Ground-state bootstrap of a soft mode with three components

On the whole of ℝ³, with ħ = 1, H = ½(p_x² + p_y² + p_z²) + V and
  V = (x² + y² + z²) + 0.5(x² + y² + z²)² + 0.1(x² + y² + z²)³ + 0.5(xy + yz + xz) − x².
Bound the ground energy E₀ on both sides.

Bounds, including derived ones, are rounded outwards (lower ones down, upper ones up). Widths and growth factors come from the printed numbers, and keep two significant digits.

Expanded, V = 0.1x⁶ + 0.3x⁴y² + 0.3x⁴z² + 0.3x²y⁴ + 0.6x²y²z² + 0.3x²z⁴ + 0.1y⁶ + 0.3y⁴z² + 0.3y²z⁴ + 0.1z⁶ + 0.5x⁴ + x²y² + x²z² + 0.5y⁴ + y²z² + 0.5z⁴ + 0.5xy + 0.5xz + y² + 0.5yz + z². The ground state is invariant under (x, y, z) → (−x, −y, −z) and (y, z) → (z, y). The partial derivatives of V are
  V_x = 0.6x⁵ + 1.2x³y² + 1.2x³z² + 0.6xy⁴ + 1.2xy²z² + 0.6xz⁴ + 2x³ + 2xy² + 2xz² + 0.5y + 0.5z
  V_y = 0.6x⁴y + 1.2x²y³ + 1.2x²yz² + 0.6y⁵ + 1.2y³z² + 0.6yz⁴ + 2x²y + 2y³ + 2yz² + 0.5x + 2y + 0.5z
  V_z = 0.6x⁴z + 1.2x²y²z + 1.2x²z³ + 0.6y⁴z + 1.2y²z³ + 0.6z⁵ + 2x²z + 2y²z + 2z³ + 0.5x + 0.5y + 2z
Stationarity, ⟨[H, O]⟩ = 0, gives
  O = xp_x: ⟨p_x²⟩ = 0.6⟨x⁶⟩ + 1.2⟨x⁴y²⟩ + 1.2⟨x⁴z²⟩ + 0.6⟨x²y⁴⟩ + 1.2⟨x²y²z²⟩ + 0.6⟨x²z⁴⟩ + 2⟨x⁴⟩ + 2⟨x²y²⟩ + 2⟨x²z²⟩ + 0.5⟨xy⟩ + 0.5⟨xz⟩
  O = yp_y: ⟨p_y²⟩ = 0.6⟨x⁴y²⟩ + 1.2⟨x²y⁴⟩ + 1.2⟨x²y²z²⟩ + 0.6⟨y⁶⟩ + 1.2⟨y⁴z²⟩ + 0.6⟨y²z⁴⟩ + 2⟨x²y²⟩ + 2⟨y⁴⟩ + 2⟨y²z²⟩ + 0.5⟨xy⟩ + 2⟨y²⟩ + 0.5⟨yz⟩
  O = xp_y − yp_x: 0.5⟨x²⟩ + 2⟨xy⟩ + 0.5⟨xz⟩ − 0.5⟨y²⟩ − 0.5⟨yz⟩ = 0
  O = xp_z − zp_x: 0.5⟨x²⟩ + 0.5⟨xy⟩ + 2⟨xz⟩ − 0.5⟨yz⟩ − 0.5⟨z²⟩ = 0
So E₀ = ⟨ε⟩, with ε = 0.4x⁶ + 1.2x⁴y² + 1.2x⁴z² + 1.2x²y⁴ + 2.4x²y²z² + 1.2x²z⁴ + 0.4y⁶ + 1.2y⁴z² + 1.2y²z⁴ + 0.4z⁶ + 1.5x⁴ + 3x²y² + 3x²z² + 1.5y⁴ + 3y²z² + 1.5z⁴ + xy + xz + 2y² + yz + 2z².

Every state has ⟨O†O⟩ ≥ 0, and the ground state also has ⟨O†[H, O]⟩ ≥ 0, as O cannot lower its energy. For O = ∂_x + W, with a polynomial W, these are ⟨P⟩ ≥ 0 and ⟨N⟩ ≥ 0, where
  P = xV_x + W² − W_x, N = ½V_xx − 2WV_x + 0.5|∇W|², and likewise in the other variables.

From above:
  O = ∂_x + 2.4x: N₁ = −2.88x⁶ − 5.76x⁴y² − 5.76x⁴z² − 2.88x²y⁴ − 5.76x²y²z² − 2.88x²z⁴ − 8.1x⁴ − 7.8x²y² − 7.8x²z² + 0.3y⁴ + 0.6y²z² + 0.3z⁴ + 3x² − 2.4xy − 2.4xz + y² + z² + 2.88
  O = ∂_y + 2.6y: N₂ = −3.12x⁴y² − 6.24x²y⁴ − 6.24x²y²z² − 3.12y⁶ − 6.24y⁴z² − 3.12y²z⁴ + 0.3x⁴ − 8.6x²y² + 0.6x²z² − 8.9y⁴ − 8.6y²z² + 0.3z⁴ + x² − 2.6xy − 7.4y² − 2.6yz + z² + 4.38
  O = ∂_z + 2.6z: N₃ = −3.12x⁴z² − 6.24x²y²z² − 6.24x²z⁴ − 3.12y⁴z² − 6.24y²z⁴ − 3.12z⁶ + 0.3x⁴ + 0.6x²y² − 8.6x²z² + 0.3y⁴ − 8.6y²z² − 8.9z⁴ + x² − 2.6xz + y² − 2.6yz − 7.4z² + 4.38
  −ε − 0.22N₁ − 0.2N₂ − 0.2N₃ = 0.2336x⁶ + 0.6912x⁴y² + 0.6912x⁴z² + 0.6816x²y⁴ + 1.3632x²y²z² + 0.6816x²z⁴ + 0.224y⁶ + 0.672y⁴z² + 0.672y²z⁴ + 0.224z⁶ + 0.162x⁴ + 0.316x²y² + 0.316x²z² + 0.154y⁴ + 0.308y²z² + 0.154z⁴ − 1.06x² + 0.048xy + 0.048xz − 0.94y² + 0.04yz − 0.94z² − 2.3856
This is −3.07 plus a sum of squares, whose exact Gram blocks have sizes 4 and 10.
Hence E₀ ≤ 3.07.

Give weight 1 to x, y and z and weight 3 to each momentum. Both conditions, for all O up to a total weight, and stationarity, for products of two such O, form a semidefinite program in the moments. Its least and greatest ⟨H⟩ bound E₀, and its duals are checked exactly. The width between the bounds is relative to the zero-point energy, E₀ − min V ≈ 2.57.

constraints | free moments | lower | upper | width | seconds
⟨V⟩ with position moments only | 29 | −0.0043 | none | — | 0.04
weight 3, without ⟨O†[H, O]⟩ ≥ 0 | 28 | 2.553 | none | — | 0.07
weight 3 (23 operators) | 37 | 2.553 | 2.77 | 0.084 | 0.1
weight 4 (47 operators) | 88 | 2.5613 | 2.56440 | 0.0012 | 0.8
weight 5 (86 operators) | 165 | 2.563624 | 2.563653 | 1.1×10⁻⁵ | 4
weight 6 (150 operators) | 269 | 2.56364167 | 2.56364227 | 2.3×10⁻⁷ | 27

Trial states give E₀ ≤ 2.583 (Hartree product) and E₀ ≤ 2.56364201 (24 oscillator states a variable). The bootstrap's upper bound passes the first at weight 4.

With constraints left out at weight 4, each bound's distance from the opposite end of the best interval, [2.56364167, 2.56364201], grows by the factor in brackets:

restriction | lower | upper
momenta appear in no product | 2.553 (×4.5) | 2.75 (×250)
no O above weight 3 mixes three variables | 2.5612 (×1.0) | 2.56441 (×1.0)
⟨O†O⟩ only without momenta | 1.30 (×540) | 2.99 (×560)
no O of weight 4 acts on x | 2.5551 (×3.6) | 2.75 (×250)
no O of weight 4 acts on y or z | 2.553 (×4.5) | 2.73 (×220)

The same constraints bound other means. The further columns are uncertified.

mean of | certified at weight 4 | a loose optimum at weight 3, without ⟨O†[H, O]⟩ ≥ 0 | Hartree product state
x² | [0.2732, 0.2758] | 0.27 | 0.27
y² | [0.22165, 0.22265] | 0.22 | 0.22
xy | [−0.01257, −0.01201] | −0.012 | 0 within 10⁻⁴
yz | [−0.00953, −0.00876] | −0.0089 | 0 within 10⁻⁴
x⁴ | [0.2055, 0.2131] | 0.22 | 0.20
p_x² | [0.9318, 0.9346] | 0.93 | 0.94

O = x − 0.18y − 0.18z − 0.05x³ + 0.01x²y + 0.01x²z − 0.06xy² − 0.06xz² has zero mean, ⟨O[H, O]⟩ ≤ 0.4679 and ⟨O²⟩ ≥ 0.2607, so E₁ − E₀ ≤ 1.795 (diagonalization gives 1.773). The variance of x is at least 0.273, so the dipole sum rule makes its polarizability at least 4 × 0.273² ≥ 0.298. The harmonic approximation min V + ½Σω, with min V ≈ −0.0043 and ω ≈ 0.62, 1.30, 1.69, gives 1.8007, which is provably too low.